Lehmann's bounds on three ¹Σ⁺ levels of OBe¹⁰⁺ at R = 0.3 bohr

Two electrons move in the continuum around fixed nuclei: O and Be are a distance R apart, where R = 0.3. In atomic units Ĥ = h₁ + h₂ + 1/r₁₂, with h = −∇²/2 − 8/r_O − 4/r_Be. Energies omit the nuclear repulsion, 32/0.3 ≈ 106.667. The point group is C∞v, of whose rotations about the z axis only multiples of 45° are used to sort the states. In the sector ¹Σ⁺ (totally symmetric), the levels are E₀ ≤ E₁ ≤ …, with each multiplet counted once. Enclose the lowest few together.

Energy bounds are rounded outwards (lower ones and ρ down, upper ones up), and certified gaps are rounded up. Heights above E₀ and their percentages come from the printed bounds.

The states of h below −3.6 are counted by the eigenvalues above 1 of its Birman–Schwinger kernel. Expanding that in 1300 Sturmians, with a bound on the rest, shows that eigenvalue number 31 is at most 0.922, so there are only 30: 10×σ + 6×π + 3×δ + φ. Gaussian orbitals |i⟩ approximate those, and 4×σ + 2×π more allow for correlation. Bounds on their residuals prove h ≥ Σ eᵢ|i⟩⟨i| − 3.6(1 − P), where P projects on all 38. These are the main ones used below, with their radius about the centre of charge, their mean inverse distance from each kind of centre (which shows where they sit) and their e:

orbital | √⟨r²⟩ | ⟨1/r_O⟩ | ⟨1/r_Be⟩ | e
1σ | 0.220 | 7.87 | 3.83 | −45.961
2σ | 0.395 | 3.45 | 4.67 | −21.970
3σ | 0.685 | 2.31 | 1.69 | −14.027
4σ | 1.0 | 1.41 | 1.65 | −8.872
5σ | 0.89 | 1.44 | 1.48 | −8.343
6σ | 1.4 | 1.11 | 0.91 | −6.741
7σ | 1.9 | 0.78 | 0.86 | −4.833

Without repulsion a configuration has its bare energy, the sum of its e. A state with an electron outside P is only known to lie above −45.961 − 3.6 = −49.561, a ceiling on every bound from these orbitals. Bazley's projection restores part of the repulsion: by Cauchy–Schwarz, 1/r₁₂ is at least the operator that is (Q r₁₂ Q)⁻¹ on a set Q of configurations and 0 elsewhere, so that replacement lowers every level.

Alone in Q, a configuration is lifted by 1/⟨r₁₂⟩, which is less than its true ⟨1/r₁₂⟩, while the others stay at their bare energies. The lowest few are:

sector | configuration | bare | ⟨r₁₂⟩ | bare + 1/⟨r₁₂⟩ | ⟨1/r₁₂⟩
¹Σ⁺ | (1σ)² | −45.961 − 45.961 = −91.922 | 0.2700 | −88.22 | 5.00
¹Σ⁺ | 1σ 2σ | −45.961 − 21.970 = −67.931 | 0.3907 | −65.37 | 3.56
¹Σ⁺ | 1σ 3σ | −45.961 − 14.027 = −59.988 | 0.6445 | −58.44 | 2.17
¹Σ⁺ | 1σ 4σ | −45.961 − 8.872 = −54.833 | 0.9857 | −53.82 | 1.39
¹Σ⁺ | 1σ 5σ | −45.961 − 8.343 = −54.304 | 0.8554 | −53.13 | 1.45
¹Σ⁺ | 1σ 6σ | −45.961 − 6.741 = −52.702 | 1.325 | −51.95 | 1.06
¹Σ⁺ | 1σ 7σ | −45.961 − 4.833 = −50.794 | 1.820 | −50.24 | 0.767

That projection supplies a ρ ≤ Eₙ. Take the lowest n Ritz functions ψ of K correlated Gaussians, with upper bounds λ and residuals r = (Ĥ − λ)ψ. If their matrix of (Ĥ − x)(Ĥ − ρ) has k negative eigenvalues, then at least k levels lie between x and ρ, so Eₙ₋ₖ > x. That is Lehmann's bound. Even with half its kinetic energy, h is certified to stay above −79. So with T the electrons' kinetic energy and any s > 0, Ĥ + c ≥ (T + s)/2 for c = 158 + s/2. Dividing the product by Ĥ + c gives a weighted bound, in which (ρ + c)μ takes the place of ‖r‖² when x is near λ, for a certified μ ≥ 2⟨r|(T + s)⁻¹|r⟩. For comparison, "one by one" estimates the gap from applying that to single functions from the top down, each taking as its ρ the better of the result for the level above and Bazley's bound on it.

¹Σ⁺ has 14·15/2 (σ⊗σ) + 8·9/2 (π⊗π) + 3·4/2 (δ⊗δ) + 1·2/2 (φ⊗φ) = 148 configurations. With Q made from the lowest orbitals:

orbitals | size of Q | E₀ ≥ | E₁ ≥ | E₂ ≥ | E₃ ≥
1 | 1 | −88.218 | −67.931 | −59.988 | −54.833
2 | 3 | −88.122 | −65.302 | −59.988 | −54.833
4 | 4 | −88.102 | −65.299 | −59.988 | −54.833
5 | 7 | −88.012 | −65.295 | −58.357 | −54.833
7 | 16 | −87.992 | −65.188 | −58.350 | −53.759
13 | 22 | −87.983 | −65.182 | −58.348 | −53.756
18 | 47 | −87.953 | −65.146 | −58.274 | −53.706
30 | 83 | −87.940 | −65.145 | −58.252 | −53.705
34 | 113 | −87.875 | −64.927 | −58.238 | −53.604
38 | 148 | −87.462 | −64.714 | −58.016 | −53.541

Take n = 3, ρ = −53.55, s = 50 and c = 183. In brackets is each Ritz value's gap to its weighted lower bound, with both rounded outwards:

K | λ₀ | λ₁ | λ₂ | seconds
12 | −86.648 (3.848) | −63.804 (20.184) | −57.282 (19.177) | 0.2
24 | −86.984 (0.633) | −64.335 (3.626) | −57.813 (5.399) | 0.5
48 | −87.041 (0.095) | −64.466 (0.557) | −57.894 (0.954) | 1.3
96 | −87.0506 (0.0092) | −64.484 (0.052) | −57.908 (0.078) | 3.8
192 | −87.05144 (0.00090) | −64.4864 (0.0049) | −57.909 (0.011) | 13
384 | −87.051519 (0.000074) | −64.48660 (0.00050) | −57.90913 (0.00089) | 51

At K = 384, the certified gaps compare with the estimates from the matrix's diagonal alone:

level | ‖r‖²/(ρ − λ) | unweighted gap | μ(ρ + c)/(ρ − λ) | weighted gap | one by one
E₀ | 23.2/33.501519 ≈ 0.69 | 0.70 | 1.87×10⁻⁵·129.45/33.501519 ≈ 7.2×10⁻⁵ | 0.000074 | 9.8×10⁻⁵
E₁ | 22.4/10.93660 ≈ 2.0 | 2.1 | 4.12×10⁻⁵·129.45/10.93660 ≈ 0.00049 | 0.00050 | 0.00078
E₂ | 21.3/4.35913 ≈ 4.9 | 4.9 | 2.94×10⁻⁵·129.45/4.35913 ≈ 0.00087 | 0.00089 | 0.00087

level | leading configurations (uncertified) | best enclosure | height above E₀
E₀ | (1σ)² over 99% | [−87.051593, −87.051519] | —
E₁ | 1σ 2σ 99% | [−64.48710, −64.48660] | [22.564419, 22.564993] (±0.0013%)
E₂ | 1σ 3σ 98% | [−57.91002, −57.90913] | [29.141499, 29.142463] (±0.0017%)